35 particles with the Coulomb repulsion 1/r in a periodic 3D cell

35 identical classical particles lie in a periodic cell of volume 35, which is the primitive cell of a bcc lattice. They and their images interact by v(r) = 1/r, in a uniform neutralizing background. Enclose e₀, the least value of the energy per particle e.

Bounds are rounded outwards (lower ones down, upper ones up) after allowing for numerical error, which can move even a round value. Gaps come from the printed bounds.

The edges are 3.569, 3.569, 3.569, and the wave exp(2πik·x) with indices (n₁ n₂ n₃) has k² = q/8.492, where q = n₁² + n₂² + n₃² + n₁n₂ + n₁n₃ + n₂n₃. Take Ewald's split v = s + w with s = erfc(√π r)/r, and let a hat denote the Fourier transform. Then e = b + ½ Σ s(r) + ½ Σ m ŵ(k). The first sum is over a particle's partners and images, averaged over particles, and the second over k ≠ 0, with m = |Σ exp(2πik·x)|²/1225. The constant is b = [−ŝ(0) − w(0)]/2 = −1.5. Both sums are nonnegative, so e₀ ≥ −1.5001.

A Bravais lattice fits if its reciprocal basis has integer indices with determinant ±35. The best found are:
basis | q | first three r (partners) | ½ Σ s | ½ Σ m ŵ | e, at most
(2 −3 −1) (2 2 −1) (1 0 3) | 9, 9, 13 | 0.976 (2), 1.097 (2), 1.158 (2) | 0.0307 | 0.0336 | −1.4357
(2 −3 2) (2 2 −3) (1 −3 −1) | 9, 9, 10 | 0.976 (2), 1.06 (2), 1.092 (2) | 0.032194 | 0.035010 | −1.4327
(2 −1 2) (3 −2 −2) (2 2 −3) | 9, 9, 9 | 0.976 (2), 1.058 (4), 1.166 (2) | 0.0341 | 0.0376 | −1.4283
(1 0 2) (3 1 −3) (1 −4 3) | 7, 10, 13 | 0.985 (2), 1.045 (4), 1.207 (4) | 0.0352 | 0.0431 | −1.4217
The best of 304 numerical descents is lower by 0.0036. A particle's nearest partners average 4.51 at 1.03–1.09, 3.43 at 1.11–1.15, 0.69 at 1.17–1.18, 1.71 at 1.21–1.23, 1.03 at 1.25–1.27 and 1.89 at 1.31–1.35, and its verified energy gives e₀ ≤ −1.4393.

Following Delsarte and Yudin, move a function g(x) = Σ g_k cos(2πk·x)/35 from the first sum to the second. Both stay nonnegative if g lies below s summed over images and g_k ≥ −ŵ(k), and the bound rises by [g₀ − g(0)]/2. Linear programs find g, and Taylor bounds on boxes prove the inequality. Gaps are relative to the 0.0607 between b and the upper bound. Unused waves have g_k = 0, so their ½ Σ m ŵ is dropped, which is listed for the best trial on the same scale. The relaxed (dual) optimum can give an unused wave an impossible m ≤ −0.002, and the first with k² < 5.5 is named.
q up to | waves | lower bound | gap | dropped | violated | seconds
3 | 42 | −1.4930 | 88% | 53% | m(2 0 0) = −0.29 | 0.2
6 | 86 | −1.4795 | 66% | 52% | m(3 0 −1) = −0.079 | 0.1
10 | 200 | −1.4671 | 46% | 14% | m(4 1 −2) = −0.13 | 0.3
20 | 554 | −1.4463 | 12% | 0.13% | m(5 0 −1) = −0.081 | 0.5
31 | 1054 | −1.4456 | 10% | under 0.1% | m(5 3 −4) = −0.042 | 2.2
41 | 1552 | −1.4456 | 10% | under 0.1% | m(7 0 −1) = −0.065 | 2.6
So −1.4456 ≤ e₀ ≤ −1.4393.

Some waves of the best certificate, with m averaged over those related by symmetry (uncertified; 0 means zero within the solvers' tolerance):
indices | number | q | k | ŵ | ŵ + g_k | m, relaxed | m, trial
(1 0 0) | 12 | 1 | 0.343 | 1.87 | 1.88 | 0 | 3×10⁻⁶
(1 1 −1) | 6 | 2 | 0.485 | 0.645 | 0.638 | 0 | 7×10⁻⁶
(2 0 −1) | 24 | 3 | 0.594 | 0.297 | 0.281 | 0 | 5×10⁻⁵
(2 0 0) | 12 | 4 | 0.686 | 0.154 | 0.135 | 0 | 2×10⁻⁶
(2 1 −1) | 24 | 5 | 0.767 | 0.0850 | 0.0644 | 0 | 0.00041
(3 −1 −1) | 8 | 6 | 0.841 | 0.0490 | 0.0288 | 0 | 0.00067
(3 0 −1) | 48 | 7 | 0.908 | 0.0290 | 0.0132 | 0 | 0.0018
(2 2 −2) | 6 | 8 | 0.971 | 0.0175 | 0.0030 | 0 | 0.0087
(3 0 0) | 12 | 9 | 1.029 | 0.0108 | 0.0015 | 0 | 0.011
(3 1 −2) | 24 | 9 | 1.029 | 0.0108 | 0.00079 | 0 | 0.034
(3 1 −1) | 24 | 10 | 1.085 | 0.00669 | 0 | 0.21 | 0.20
(4 −1 −1) | 24 | 11 | 1.138 | 0.00420 | 0 | 0.14 | 0.044
(4 0 −2) | 24 | 12 | 1.189 | 0.00266 | 0 | 0.084 | 0.14
(3 2 −2) | 24 | 13 | 1.237 | 0.00170 | 0 | 0.093 | 0.011
(4 0 −1) | 48 | 13 | 1.237 | 0.00170 | 0 | 0.011 | 0.023
Over all waves, and from unrounded values, the trial's ½ Σ (ŵ + g_k) m is 46% of the gap, with 9% from (3 0 −1), and its pairs' s − g is the rest.

The infinite bcc crystal has e = −1.4442. That lies within the enclosure, so no frustration is proved.